Casimir inequalities for the spin-(½, 3/2, 1) Heisenberg branched chain

Each cell n ∈ ℤ has spins aₙ, bₙ and cₙ of lengths ½, 3/2 and 1 (ħ = 1), and

H = Σₙ [−2 (aₙ·cₙ + cₙ·aₙ₊₁) + 3 aₙ·bₙ].

Bound the ground-state energy per cell, e, in exact rationals by adding angular momenta.

Bounds and percentage ranges are rounded outwards (lower ends down, upper ends up). The gap and percentages come from the printed bounds.

Averaged over n, let x = ⟨aₙ·cₙ + cₙ·aₙ₊₁⟩/2 and y = ⟨aₙ·bₙ⟩, so that e = −4x + 3y. A block here is two groups of spins, with one coupling inside each and one between them. The pairs in a group of total length A add up to [A(A + 1) − Σs(s + 1)]/2, and groups of lengths A ≥ B have a scalar product in [−B(A + 1), AB]. A block's lowest level, averaged over its images under the lattice's symmetries, is a linear inequality on the means, and a linear program combines these.

Single bonds give x ≤ 1/2 and y ≥ −5/4, so e ≥ −2 − 15/4 = −23/4 = −5.75. Such blocks of three, four, five or six gain nothing in x and y alone.

All two-group blocks of up to six among seven consecutive spins (ordered a₁, b₁, c₁, a₂, …), with 13 unknowns, stay at −23/4.

From above, take products of blocks in which two groups at full length are coupled to their least total spin. The projection theorem gives the moments, and a bond between blocks has their product. Periods of 1, 2 and 3 cells were searched.
- Single spins, repeated every cell: point a₁, c₁ up and b₁ down. Then x = 1/2 and y = −3/4, so e ≤ −17/4 = −4.25.
- Pairs, repeated every cell: couple b₁ with a₁ to total spin 1, pointing up, so that ⟨a₁·b₁⟩ = −5/4, ⟨bᶻ₁⟩ = 5/4 and ⟨aᶻ₁⟩ = −1/4; point c₁ down. Then x = 1/4 and y = −5/4, so e ≤ −19/4 = −4.75.
- Up to five spins, repeated every two cells: couple b₁ with a₁ to total spin 1, pointing up, so that ⟨a₁·b₁⟩ = −5/4, ⟨bᶻ₁⟩ = 5/4 and ⟨aᶻ₁⟩ = −1/4; couple c₁ + a₂ + c₂ (spin 5/2) with b₂ to total spin 1, pointing down, so that, for example, ⟨a₂·b₂⟩ = −21/20, ⟨c₁·b₂⟩ = −21/10, ⟨aᶻ₂⟩ = −7/20, ⟨cᶻ₁⟩ = −7/10 and ⟨bᶻ₂⟩ = 3/4. Then x = (2×1/2 + 2×7/40)/4 = 27/80 and y = (−5/4 − 21/20)/2 = −23/20, so e ≤ −24/5 = −4.8.

Numerically, locally translation-invariant density matrices on 8 spins certify e ≥ −5.400 (1 s for the best cluster tried), and a matrix-product state of bond dimension 32 certifies e ≤ −5.357 (1 s). The gap between the rational bounds −23/4 and −24/5 is 0.950, about 18% of |e| ≈ 5.357. By the numerical bounds, the rational lower bound's own error is 36 to 42% of that gap.

The matrix-product state has x = 0.434 and y = −1.207 (uncertified). Its excess over −23/4 is the sum of each inequality's slack times its multiplier:

inequality | slack | multiplier | product
x ≤ 1/2 | 0.066 | 4 | 0.264
y ≥ −5/4 | 0.043 | 3 | 0.129

These products, from the rounded means, add up to 0.393.